How low can the lattice energy of rigid-ion KNbF₆ be, over all crystal structures?

Ions are modelled as classical hard spheres with central point charges: K⁺ of radius 1.4 Å, Nb⁵⁺ of radius 0.65 Å and F⁻ of radius 1.35 Å. Two ions that don't overlap have the energy Z_i Z_j/r, with r in Å, so the unit is e²/(4πε₀ Å), about 14.4 eV. The radii only define a model, which needn't reproduce a real compound. Bound E₀, the infimum of the Ewald energy per formula unit over all periodic arrangements with the composition KNbF₆, at any density and with any cell.

Bounds are rounded outwards (lower ones down, upper ones up). Gaps come from the printed bounds.

Onsager spreads each charge over its ion's surface. By Newton's theorem no pair energy changes, and the total with the self-energies Z²/(2R) is a nonnegative field energy. So E₀ ≥ −(1/1.4 + 25/0.65 + 6/1.35)/2 ≈ −(0.7143 + 38.4615 + 4.4444)/2 ≥ −21.9. Shells of like sign may overlap, since that only lowers their repulsion. So the cations' shells can grow by δ if the anions' shrink by δ. The best δ solves 1/(1.4 + δ)² + 25/(0.65 + δ)² = 6/(1.35 − δ)², and δ = 0.7 gives E₀ ≥ −(1/2.1 + 25/1.35 + 6/0.65)/2 ≈ −(0.4762 + 18.5185 + 9.2308)/2 ≥ −14.12.

The contact distances are K–K 2.8, K–Nb 2.05, K–F 2.75, Nb–Nb 1.3, Nb–F 2, F–F 2.7, and the radius ratios are 1.04 and 0.48. Each structure type (or its antitype) below has its free parameters tuned within a range and is shrunk until ions touch. Only the nearest shells are listed.
type | F around K | F around Nb | touching, to 0.5% | volume (Å³) | E, at most
NaSbF₆ | 6 at 2.76, 24 at 5.16 | 6 at 2.00, 24 at 5.50 | K–F, Nb–F | 216 | −10.499
The first is Fm-3m with a = 9.524, K at (1/2, 1/2, 1/2), Nb at (0, 0, 0), F at (0.21, 0, 0).
The NaSbF₆ type lies 3.621 above the better smearing bound. No shells overlap in it, so all of that is field energy.

More generally, replace each pair energy by a smooth h_ij(r) that is no larger beyond contact. If the matrix of Fourier transforms ĥ_ij(k) is positive semidefinite, the sum of h over all pairs and self-pairs is a sum of squares over k, so E₀ ≥ −[h_KK(0) + h_NbNb(0) + 6h_FF(0)]/2. A semidefinite program takes h_ij as a Gaussian-smoothed pair energy plus a polynomial in r² times a Gaussian, and interval arithmetic verifies it. Its dual is the relaxed optimum, a set of neighbour shells (uncertified, and counted only above 0.02 neighbours) that no crystal need have. Gaps are relative to the best lattice energy found.
method | F touching K | F touching Nb | h_KK(0), h_NbNb(0), h_FF(0) | lower bound | gap | seconds (per Gaussian width)
ionic radii | – | – | 0.714, 38.462, 0.741 | −21.9 | 109% | –
shifted radii | – | – | 0.476, 18.519, 1.538 | −14.12 | 34% | –
degree 3 | 1.98 | 10.2 | 0.393, 13.332, 1.637 | −11.78 | 12% | 1.2
degree 7 | 1.82 | 8.87 | 0.3876, 13.5569, 1.4845 | −11.426 | 8.8% | 1.5
degree 15 | 1.72 | 8.78 | 0.3841, 13.4888, 1.4864 | −11.396 | 8.5% | 3.6
degree 23 | 1.71 | 8.77 | 0.38415, 13.49322, 1.48513 | −11.395 | 8.5% | 6.2
So −11.395 ≤ E₀ ≤ −10.499.

nearest shells | relaxed optimum | NaSbF₆ type
K around K | – | 12 at 6.73, 6 at 9.52
Nb around K | 1.05 at 4.85, 1.42 at 6.00 | 6 at 4.76, 8 at 8.25
F around K | 1.71 at 2.75, 5.34 at 4.87 | 6 at 2.76, 24 at 5.16
Nb around Nb | 5.95 at 4.11, 10.3 at 5.22 | 12 at 6.73, 6 at 9.52
F around Nb | 8.77 at 2.00, 34.4 at 4.13 | 6 at 2.00, 24 at 5.50
F around F | 11.5 at 2.70, 16.7 at 4.17 | 4 at 2.83, 4 at 3.91
Without the hard cores between like charges, the bound falls to −12.76, and the optimum has F–F pairs at 1.71.